Gap of an XYZ ferromagnet at its factorizing field on the checkerboard lattice

Spins ½ sit on the checkerboard lattice (each site has 4 axial bonds and 2 diagonal bonds). H sums a term h over the bonds: P + Q, where P projects on 3|↑↑⟩ − 5|↓↓⟩ and Q on the singlet. Bound the least nonzero level Δ in the limit of large tori.

All bounds are rounded outwards (lower ones down, upper ones up). The percentage width comes from the printed bounds.

In Pauli matrices, h = 1/2 − (8/17)XX′ − (1/34)YY′ − (2/17)(Z + Z′). The two uniform products of |↑⟩ ± (√15/5)|↓⟩ have zero energy, and overlap by 1/4 per site. This H also governs the second moments of a random circuit of Haar gates on sites of dimension 4.

Upper bounds. Call one ground state's spin 0 and the orthogonal spin 1. Then h gives 01 the energy 16/17 and 11 the energy 2/17, with amplitude −1/17 for 01 ↔ 10 and −√15/17 for 01 ↔ 11. Waves of a few flips become orthogonal to both ground states on large tori. One flip spread evenly over all sites costs 6 × 15/17 = 90/17. The normalized uniform waves of one flip, two on axial bonds and two on diagonal bonds have the matrix [[90/17,−2√30/17,−2√15/17], [−2√30/17,160/17,−2√2/17], [−2√15/17,−2√2/17,162/17]], whose lowest level gives Δ ≤ 5.15. Bloch waves of all configurations within 1, 2 moves of one flip (8, 46 per cell, 0.04 s) give 5.15, 5.14, and 95.8% of the best one's weight is on single flips. Allowing up to 4 moves gains nothing in the first 3 digits.

Lower bounds come from H² ≥ γH. In H², products of disjoint bonds are ≥ 0, and adjacent ones obey {h,h′} ≥ −c(h + h′), with c set by the worse parity sector of three spins:
on ↑↑↑, ↓↓↑, ↓↑↓, ↑↓↓: h + h′ = [[18,−15,0,−15], [−15,42,−17,0], [0,−17,34,−17], [−15,0,−17,42]]/34, {h,h′} = [[81,−195,255,−195], [−195,425,−357,257], [255,−357,289,−357], [−195,257,−357,425]]/578, c = 4/17
Also h² = h. So each bond is left with γ = 1 − 10 × 4/17 ≈ −1.4, which proves nothing.

Knabe's argument squares the star of bonds at each site, which counts each adjacent pair once and each h² twice. The star of 6 has gap ≥ 0.915. Then each bond is left with γ = 0.915 + 0.915 − 1, and Δ ≥ 0.83.
The triangles of bonds have gap 26/17. Square each instead, correct the count of h², and pay c for the adjacent pairs left over. Then each bond is left with γ = 2 × 26/17 − 1 − 6 × 4/17, and Δ ≥ 11/17.

A semidefinite program instead splits H² − γH, sharing out its nearby products and each P and Q among clusters so that every cluster's operator is ≥ 0:
clusters added | shapes so far | unknown weights | Δ ≥ | seconds
three connected sites | 5 | 14 | 0.861 | 0.05
a site with its neighbours and all their mutual bonds | 6 | 44 | 2.07 | 0.3
loops of 3, 4 and 8 sites | 8 | 58 | 3.19 | 1
all connected sets of 4 | 23 | 198 | 3.19 | 1
all connected sets of 5 | 78 | 1101 | 4.72 | 5
Without the products of disjoint bonds, the last row would give 1.97.

So 4.72 ≤ Δ ≤ 5.14, a width of 8.2% of the upper bound.